Gap at charge neutrality of a Dirac cone in a hexagonal superlattice with plane group p3

In the infinite plane, H = σ·p + U + mσz with p = −i∇ and

U = −0.2 C₁
m = 0.3 − 0.3 C₂
C₁ = sin(2x − y) − sin(x − 2y) − sin(x + y)
C₂ = sin 2x − sin 2y − sin(2x − 2y)

The coordinates are the phases of the reciprocal basis vectors b₁ and b₂, the second anticlockwise of the first, and energies are in units of ħ|b₁| times the cone's velocity. Reciprocal vectors G = (h, j) have integer entries, and |G|² = h² + hj + j². Number the bands in order as …, −1, 1, …, continuing from the bare cones. Bound Δ = min E₁(k) − max E₋₁(k).

Bounds, including those on ‖W‖ and |k| below, are rounded outwards (lower ones down, upper ones up). Percentages and bounds on Δ come from the printed numbers.

Subdivision bounds the two entries of W = U + mσz: −0.63 ≤ 0.3 − 0.2 C₁ − 0.3 C₂ ≤ 1.23 and −1.23 ≤ −0.3 − 0.2 C₁ + 0.3 C₂ ≤ 0.63. So ‖W‖ ≤ 1.23.

H has no lowest level, so a truncated matrix A gives no bound by itself. In the window |E| < 0.7, and for |k| ≤ 0.578, an omitted wave keeps a margin d = |G| − 0.578 − 1.23 − 0.7. If every d is positive, the omitted block of H − E has an inverse between ±1/d, even while W is being switched on. So by the Schur complement, with N states kept, bands −1 and 1 lie between levels N/2 and N/2 + 1 of A − R and the same levels of A + R, where R = Σ W|p⟩⟨p|W/d over the omitted states. A bound counts only if it falls inside the window. Where a coarse search puts the edges:

states | least d | E₋₁ at Γ, in A | certified | E₁ at Γ, in A | certified
14 | (√3 − 0.578) − 1.93 ≈ −0.78 | −0.3000 | no bound | 0.3000 | no bound
38 | (√7 − 0.578) − 1.93 ≈ 0.14 | −0.2699 | [−0.292, −0.208] | 0.2699 | [0.208, 0.292]
86 | (√13 − 0.578) − 1.93 ≈ 1.10 | −0.2700 | [−0.2710, −0.2690] | 0.2700 | [0.2690, 0.2710]
170 | (√25 − 0.578) − 1.93 ≈ 2.49 | −0.27011 | [−0.27013, −0.27010] | 0.27011 | [0.27010, 0.27013]

In A, E₋₁ is too low with 14 states and too high with 38 or 86 states, and E₁ is too low with 38 or 86 states and too high with 14 states. The lattice's symmetries, with the spin turned to match, leave 1/3 of the zone, a polygon with corners Γ = (0, 0), M′ = (1/2, −1/2), M = (0, 1/2), K′ = (2/3, −1/3) and K = (1/3, 1/3).

k | bare cones | E₋₁ | E₁
Γ | 0, 0 | [−0.271, −0.270] | [0.270, 0.271]
M′ | −0.50, 0.50 | [−0.539, −0.538] | [0.538, 0.539]
K | −0.58, 0.58 | [−0.601, −0.600] | [0.598, 0.599]
K′ | −0.58, 0.58 | [−0.599, −0.598] | [0.600, 0.601]

A is affine in k. On a triangle, the top Ritz value of A + R in the centre's states up to band −1 is convex, and so greatest at a corner. Six triangles give E₋₁ ≤ −0.200:

corners | top Ritz value there
Γ, M, (1/6, 1/6) | −0.200, −0.505, −0.372
Γ, (1/3, −1/6), K | −0.200, −0.337, −0.537
Γ, M′, (1/3, −1/6) | −0.200, −0.505, −0.372
(1/6, 1/6), M, K | −0.370, −0.516, −0.583
(1/3, −1/6), M′, K′ | −0.370, −0.516, −0.580
(1/3, −1/6), K′, K | −0.357, −0.552, −0.506

For E₁, add to A − R a large multiple of the projector on the centre's states up to band −1. By its rank, the least eigenvalue is still at most the level that bounds E₁. That is concave, and so least at a corner. Six triangles give E₁ ≥ 0.199:

corners | least eigenvalue there
Γ, M, (1/6, 1/6) | 0.199, 0.504, 0.372
Γ, (1/3, −1/6), K | 0.199, 0.337, 0.534
Γ, M′, (1/3, −1/6) | 0.199, 0.504, 0.372
(1/6, 1/6), M, K | 0.370, 0.516, 0.580
(1/3, −1/6), M′, K′ | 0.370, 0.516, 0.582
(1/3, −1/6), K′, K | 0.357, 0.554, 0.503

Conversely, E₋₁ ≥ −0.270125 at Γ and E₁ ≤ 0.270125 there too, so Δ ≤ 0.540250. The slack is the distance to that, as a share of its size. Now bisect the worst cell repeatedly, each half keeping its parent's bound if that is better.

triangles | max E₋₁ ≤ | min E₁ ≥ | Δ ≥ | slack | time
6 + 6 | −0.200 | 0.199 | 0.399 | 26% | 0.7 s
24 + 24 | −0.2684 | 0.2684 | 0.5368 | 0.64% | 3.3 s
100 + 100 | −0.270100 | 0.270100 | 0.540200 | 0.0093% | 13 s

So 0.540200 ≤ Δ ≤ 0.540250. Discarding the cells whose bounds rule them out puts the maximum within 0.0091 of Γ and the minimum within 0.0091 of Γ, up to symmetry.